Periodic minorants for the fluxonium potential 0.5φ² + 4 cos φ

A Josephson junction shunted by an inductor, at half a flux quantum, has H = 4n² + V in units of its charging energy, with V = 0.5φ² + 4 cos φ. Here n = −i d/dφ, and φ runs over the whole line. Bound the two lowest levels, E₀ and E₁.

Bounds, including those on π² and E₁ − E₀, are rounded outwards (lower ones down, upper ones up). Gaps come from the printed numbers.

Replacing the cosine by −4 leaves an oscillator of frequency √8, so E₀ ≥ −2.59 and E₁ ≥ 0.24. To do better, take a whole number M, put z = cos(φ/M), and keep the first J of the positive terms in φ² = M²[2(1 − z) + (1/3)(1 − z)² + (4/45)(1 − z)³ + …], for |φ| ≤ πM. Neumann cuts at ±πM only lower the levels, so in each parity the lesser of the inner level and the least V outside is a lower bound. With M = 2, V > 15.6 outside, as π² > 9.8, and J = 1 gives V ≥ 8z² − 4z inside. The inner problem's lowest even and odd states ψ have the sign of a factor G, so μₜ = ∫zᵗGψ dφ are moments of a positive measure (Handy and Bessis). Write (H − E)Gh(z) = GR, with primes for d/dz. Then ∫GRψ dφ = 0 is their recursion.
For E₀, with G = 1 and μ₀ = 1:
  R = (z² − 1)h″ + zh′ + (8z² − 4z − E)h
  8μₜ₊₂ − 4μₜ₊₁ + [t² − E]μₜ − t(t − 1)μₜ₋₂ = 0
  μ₂ = 0.125E + 0.5μ₁
  μ₃ = (E + 2μ₁ + 2Eμ₁)/16
  μ₄ = (16 − 2E + E² − 12μ₁ + 8Eμ₁)/64
At E = 1.68,
  h = −z⁶ + 7z⁵ + 8z⁴ − 27.5z³ − 30.9z² + 31.25z + 36.58
  h′ = −6z⁵ + 35z⁴ + 32z³ − 82.5z² − 61.8z + 31.25
  h″ = −30z⁴ + 140z³ + 96z² − 165z − 61.8
  R = −8z⁸ + 60z⁷ + 1.68z⁶ − 88.76z⁵ + 7.36z⁴ + 32.3z³ − 0.048z² − 2.57z + 0.3456
R is positive for −1 < z < 1, with minimum 0.054 at z ≈ 0.877. As h > 0 too, the local energy E + R/h exceeds E, and E₀ > 1.68 (Barta).
For E₁, with G = sin(φ/4) and μ₀ = 1:
  R = (z² − 1)h″ + (2z + 1)h′ + (8z² − 4z + 0.25 − E)h
  8μₜ₊₂ − 4μₜ₊₁ + [0.25(2t + 1)² − E]μₜ + tμₜ₋₁ − t(t − 1)μₜ₋₂ = 0
  μ₂ = (−1 + 4E + 16μ₁)/32
  μ₃ = (−9 + 4E − 2μ₁ + 8Eμ₁)/64
  μ₄ = (209 − 72E + 16E² − 672μ₁ + 128Eμ₁)/1024
At E = 2.086,
  h = z⁶ + 10z⁵ − 2z⁴ − 50z³ − 21.3z² + 83.3z + 68.4
  h′ = 6z⁵ + 50z⁴ − 8z³ − 150z² − 42.6z + 83.3
  h″ = 30z⁴ + 200z³ − 24z² − 300z − 42.6
  R = 8z⁸ + 76z⁷ − 15.836z⁶ − 104.36z⁵ + 13.272z⁴ + 35.4z³ − 0.6932z² − 2.5388z + 0.3176
R is positive for −1 < z < 1, with minimum 0.036 at z ≈ 0.166. Also h > 0, so E₁ > 2.086.

The table has the best bounds found for other M and J too, each with an exactly checked h. Diagonalization guides the choice of M, E and the highest moment, and the times leave out the lower orders run first. The gap is from E₀'s lower bound to its best upper bound, which is given below, relative to E₁ − E₀ ≈ 0.582.

M | J | highest moment in either parity | E₀ ≥ | E₁ ≥ | gap | seconds
2 | 1 | 12 | 1.70 | 2.10 | 0.78 | 0.2
2 | 2 | 12 | 2.03 | 2.55 | 0.22 | 0.2
3 | 1 | 16 | 1.96 | 2.46 | 0.34 | 0.3
3 | 3 | 16 | 2.1511 | 2.7296 | 0.0090 | 0.3
4 | 4 | 24 | 2.15618 | 2.73792 | 2.8×10⁻⁴ | 0.6
5 | 8 | 32 | 2.15633982 | 2.73818836 | 4.8×10⁻⁷ | 2

For M = 3 and J = 3 the potential is 15.6z³ + 2.7z² − 25.2z + 10.9. Moments up to z⁴, z⁸, z¹² and z¹⁶ give E₀ ≥ 0.08, 1.77, 2.144 and 2.1511.

From above, a Gaussian of variance v, and φ times it, have the energies
  1/v + 0.5v + 4 exp(−0.5v)
  3/v + 1.5v + 4(1 − v) exp(−0.5v)

oscillator states of each parity | v | E₀ ≤ | E₁ ≤
1 | 3 | 2.73 | 3.72
4 | 1 | 2.15687 | 2.73840
12 | 1 | 2.15634010 | 2.73818910
45 | 0.6 | 2.15634010 | 2.73818910

So the best bounds put the transition energy E₁ − E₀ in [0.58184826, 0.58184928].